Density-matrix bounds for ketene (H₂CCO) along its umbrella motion at C1, (6e, 5o)

The model geometry is planar C2v, with these bond lengths in Å: C1–C2 1.32; C2–O 1.16; C1–H1, C1–H2 1.09. Angles: C1–C2–O 180°, H1–C1–C2 120°. The three bonds of C1 make equal angles θ with a plane through it, and are tilted rigidly, at fixed azimuths, to θ = 0°, 10°, 15°, 20°, 25° and 30°. At each point H is the Coulomb Hamiltonian of 6 electrons in the 5 natural orbitals of a ¹A′ CASSCF/cc-pVDZ solution, with 8 inner orbitals (7 a′, 1 a″) kept full. This finite model is defined by its integrals in double precision, and its lower bounds say nothing about the continuum.

Orbitals at 10° (Cs labels; main atomic weights):
1 (a′): π(C1–C2, C2–O); C2 2p 46%, C1 2p 36%
2 (a′): nonbonding; O 2p 69%, C1 2p 29%
3 (a″): π(C2–O); O 2p 70%, C2 2p 28%
4 (a″): π*(C2–O); C2 2p 62%, O 2p 27%
5 (a′): π*(C1–C2, C2–O); C2 2p 51%, C1 2p 27%

E(θ) is H's lowest singlet eigenvalue, in millihartree (mEh) from −151.733 hartree. The correlation energy will mean its depth below the restricted Hartree–Fock solution of H that is reached from Φ, the closed-shell determinant of these orbitals with most weight in that state. How do the lower bounds hold up along this path, and do MP2 or coupled cluster fall below them?

Energy bounds are rounded outwards (lower ones down, upper ones up), and MP2, CCSD and CCSD(T) energies towards E. The bounds' gaps, and the percentages that follow, come from the printed numbers.

⟨H⟩ is linear in the one- and two-electron density matrices (the moments), so its minimum under conditions that every state obeys is a lower bound, here certified in interval arithmetic. The minimizing moments are called the optimum. With annihilators a, occupations n = a†a and their total N, ⟨B†B⟩ ≥ 0 for any linear combination B of monomials aa (D), a†a† (Q) or a†a (G). For aaa (T1) or a†aa (T2), the three-electron terms cancel in ⟨B†B + BB†⟩ ≥ 0. The moments are spin-invariant, and obey the sum rules ⟨X(N − 6)⟩ = ⟨XS_z⟩ = 0 for X = 1 or a†a.

Full CI gives the trial state Ψ (¹A′), which is numerically exact, so the gaps below are the lower bounds' own slack.
θ | natural occupations | weight of Φ | correlation energy | E ≤
0° | 1.99 1.97 1.95 0.05 0.05 | 0.95 | 72.0 | −76.465
10° | 1.98 1.96 1.95 0.05 0.05 | 0.95 | 72.7 | −73.189
15° | 1.98 1.96 1.95 0.05 0.05 | 0.95 | 73.2 | −68.660
20° | 1.99 1.96 1.95 0.05 0.05 | 0.95 | 73.4 | −61.651
25° | 1.99 1.96 1.95 0.05 0.05 | 0.95 | 73.1 | −51.780
30° | 1.99 1.96 1.95 0.05 0.04 | 0.96 | 72.4 | −38.684

Lower bounds, with each gap as a share of the correlation energy:
θ | DQ | DQG | DQG+T1 | DQG+T1+T2
0° | −234.2 (219%) | −79.37 (4.0%) | −78.089 (2.3%) | −76.695 (0.32%)
10° | −229.3 (215%) | −76.05 (3.9%) | −74.811 (2.2%) | −73.416 (0.31%)
15° | −225.2 (214%) | −71.50 (3.9%) | −70.281 (2.2%) | −68.894 (0.32%)
20° | −222.2 (219%) | −64.48 (3.9%) | −63.275 (2.2%) | −61.908 (0.35%)
25° | −219.3 (229%) | −54.57 (3.8%) | −53.385 (2.2%) | −52.077 (0.41%)
30° | −211.2 (238%) | −41.34 (3.7%) | −40.229 (2.1%) | −39.015 (0.46%)
mean seconds | 0.01 | 0.02 | 0.04 | 0.1

Next is the DQG optimum, uncertified. An eigenvalue is the least value of a condition's mean square over B with coefficients of norm 1 (– if above −10⁻⁵).
θ | DQG gap | largest difference from Ψ's occupations | T1 eigenvalue | T2 eigenvalue | gap closed by T1
0° | 2.905 | 0.0079 | −0.0046 | −0.0062 | 44%
10° | 2.861 | 0.0076 | −0.0051 | −0.0066 | 43%
15° | 2.84 | 0.0073 | −0.0054 | −0.0068 | 43%
20° | 2.829 | 0.0073 | −0.0049 | −0.0063 | 43%
25° | 2.79 | 0.0073 | −0.0042 | −0.0060 | 42%
30° | 2.656 | 0.0067 | −0.0033 | −0.0056 | 42%

At 0°, where the DQG gap is largest in mEh, Ψ has the leading weights |22200⟩ 0.951, |22020⟩ 0.016, |21111⟩ 0.014 (digits are occupations of that point's natural orbitals, in order). The DQG optimum violates T2, for example on orbitals 1 [π(C1–C2, C2–O)], 2 [nonbonding π] and 5 [π*(C1–C2, C2–O)]. Take B₁ = a†₅↓a₂↑a₁↑ and B₂ = a†₁↓a₅↑a₂↑ (braces are anticommutators).
rounded mean of | Ψ | DQG
{B₁†, B₁} = n₁↑n₂↑(1−n₅↓) + (1−n₁↑)(1−n₂↑)n₅↓ = n₅↓ + n₁↑n₂↑ − n₁↑n₅↓ − n₂↑n₅↓ | 0.9677 | 0.9696
{B₂†, B₂} = (1−n₁↓)n₂↑n₅↑ + n₁↓(1−n₂↑)(1−n₅↑) | 0.0052 | 0.0052
{B₁†, B₂} = [n₂↑ + (1−n₂↑)]a†₁↑a†₁↓a₅↓a₅↑ = a†₁↑a†₁↓a₅↓a₅↑ | −0.0677 | −0.0769
In the last column the cross term's size exceeds the Cauchy–Schwarz limit √(0.9696×0.0052) = 0.0710. For B = B₁ + 11B₂, ⟨B†B + BB†⟩ = 0.9696 + 121×0.0052 − 22×0.0769 = −0.0930, against 0.1075 in Ψ. Alone, this 2×2 block gives E ≥ −79.29, closing 2.8% of the gap.

That optimum also violates T1, for example on orbitals 1 [π(C1–C2, C2–O)], 2 [nonbonding π] and 5 [π*(C1–C2, C2–O)]. Take B₁ = a₂↑a₁↓a₁↑ and B₂ = a₅↓a₅↑a₂↑.
rounded mean of | Ψ | DQG
{B₁†, B₁} = n₁↑n₁↓n₂↑ + (1−n₁↑)(1−n₁↓)(1−n₂↑) = 1 − n₁↑ − n₁↓ − n₂↑ + n₁↑n₁↓ + n₁↑n₂↑ + n₁↓n₂↑ | 0.9747 | 0.9758
{B₂†, B₂} = n₂↑n₅↑n₅↓ + (1−n₂↑)(1−n₅↑)(1−n₅↓) | 0.0055 | 0.0050
{B₁†, B₂} = [n₂↑ + (1−n₂↑)]a†₁↑a†₁↓a₅↓a₅↑ = a†₁↑a†₁↓a₅↓a₅↑ | −0.0677 | −0.0769
In the last column the cross term's size exceeds the Cauchy–Schwarz limit √(0.9758×0.0050) = 0.0698. For B = B₁ + 11B₂, ⟨B†B + BB†⟩ = 0.9758 + 121×0.0050 − 22×0.0769 = −0.1110, against 0.1508 in Ψ. Alone, this 2×2 block gives E ≥ −79.33, closing 1.4% of the gap.

At 10°, Ψ has the leading weights |22200⟩ 0.949, |22020⟩ 0.016, |21111⟩ 0.013. The DQG optimum violates T2, for example on orbitals 3 [π(C2–O)], 4 [π*(C2–O)] and 5 [π*(C1–C2, C2–O)]. Take B₁ = a†₅↓a₄↑a₃↓ and B₂ = a†₅↑a₄↑a₃↑.
rounded mean of | Ψ | DQG
{B₁†, B₁} = n₃↓n₄↑(1−n₅↓) + (1−n₃↓)(1−n₄↑)n₅↓ = n₅↓ + n₃↓n₄↑ − n₃↓n₅↓ − n₄↑n₅↓ | 0.0069 | 0.0052
{B₂†, B₂} = n₃↑n₄↑(1−n₅↑) + (1−n₃↑)(1−n₄↑)n₅↑ | 0.0008 | 0.0000
{B₁†, B₂} = −[n₄↑ + (1−n₄↑)]a†₃↓a†₅↑a₅↓a₃↑ = −a†₃↓a†₅↑a₅↓a₃↑ | −0.0016 | −0.0024
In the last column B₂ has a mean square of about zero, which by Cauchy–Schwarz leaves no room for such a cross term. For B = B₁ + 2B₂, ⟨B†B + BB†⟩ = 0.0052 + 4×0.0000 − 4×0.0024 = −0.0044, against 0.0037 in Ψ. Alone, this 2×2 block gives E ≥ −75.96, closing 3.1% of the gap.

That optimum also violates T1, for example on orbitals 1 [π(C1–C2, C2–O)], 2 [nonbonding] and 5 [π*(C1–C2, C2–O)]. Take B₁ = a₂↑a₁↓a₁↑ and B₂ = a₅↓a₅↑a₂↑.
rounded mean of | Ψ | DQG
{B₁†, B₁} = n₁↑n₁↓n₂↑ + (1−n₁↑)(1−n₁↓)(1−n₂↑) = 1 − n₁↑ − n₁↓ − n₂↑ + n₁↑n₁↓ + n₁↑n₂↑ + n₁↓n₂↑ | 0.9723 | 0.9731
{B₂†, B₂} = n₂↑n₅↑n₅↓ + (1−n₂↑)(1−n₅↑)(1−n₅↓) | 0.0059 | 0.0054
{B₁†, B₂} = [n₂↑ + (1−n₂↑)]a†₁↑a†₁↓a₅↓a₅↑ = a†₁↑a†₁↓a₅↓a₅↑ | −0.0693 | −0.0783
In the last column the cross term's size exceeds the Cauchy–Schwarz limit √(0.9731×0.0054) = 0.0725. For B = B₁ + 11B₂, ⟨B†B + BB†⟩ = 0.9731 + 121×0.0054 − 22×0.0783 = −0.0961, against 0.1616 in Ψ. Alone, this 2×2 block gives E ≥ −76.01, closing 1.4% of the gap.

At 30°, Ψ has the leading weights |22200⟩ 0.956, |21111⟩ 0.017, |22020⟩ 0.013. The DQG optimum violates T2, for example on orbitals 1 [π(C1–C2)], 2 [mixed] and 5 [π*(C1–C2, C2–O)]. Take B₁ = a†₅↓a₂↑a₁↓ and B₂ = a†₁↑a₅↑a₂↑.
rounded mean of | Ψ | DQG
{B₁†, B₁} = n₁↓n₂↑(1−n₅↓) + (1−n₁↓)(1−n₂↑)n₅↓ = n₅↓ + n₁↓n₂↑ − n₁↓n₅↓ − n₂↑n₅↓ | 0.9692 | 0.9704
{B₂†, B₂} = (1−n₁↑)n₂↑n₅↑ + n₁↑(1−n₂↑)(1−n₅↑) | 0.0040 | 0.0030
{B₁†, B₂} = −[n₂↑ + (1−n₂↑)]a†₁↑a†₁↓a₅↓a₅↑ = −a†₁↑a†₁↓a₅↓a₅↑ | 0.0567 | 0.0647
In the last column the cross term's size exceeds the Cauchy–Schwarz limit √(0.9704×0.0030) = 0.0540. For B = B₁ − 12B₂, ⟨B†B + BB†⟩ = 0.9704 + 144×0.0030 − 24×0.0647 = −0.1504, against 0.1844 in Ψ. Alone, this 2×2 block, the better of two tried, gives E ≥ −41.15, closing 7.2% of the gap.

MP2, CCSD (iterated from the CISD amplitudes) and CCSD(T) are floating-point values for the same H, on the restricted Hartree–Fock solution that Φ relaxes to.
θ | HOMO–LUMO gap (hartree) | MP2 | CCSD | CCSD(T)
0° | 0.69 | −63.7 | −74.4 | −76.09
10° | 0.69 | −59.9 | −70.9 | −72.80
15° | 0.69 | −55.4 | −66.3 | −68.26
20° | 0.69 | −49.2 | −59.4 | −61.25
25° | 0.71 | −40.8 | −49.7 | −51.39
30° | 0.75 | −28.8 | −36.90 | −38.31
All the values shown lie above the upper bounds, and so above E.

One point's lower bound and another's upper bound enclose E(30°) − E(0°), which the trial energies put at 37.781.
conditions | at least | at most | width over that
DQG | −41.34 − (−76.465) = 35.125 | −38.684 − (−79.37) = 40.686 | 15%
DQG+T1 | −40.229 − (−76.465) = 36.236 | −38.684 − (−78.089) = 39.405 | 8.4%
DQG+T1+T2 | −39.015 − (−76.465) = 37.45 | −38.684 − (−76.695) = 38.011 | 1.5%
DQG proves that 0° is the lowest of these points in this orbital space, whereas DQ cannot rule out 10°, 15°, 20°, 25° or 30°.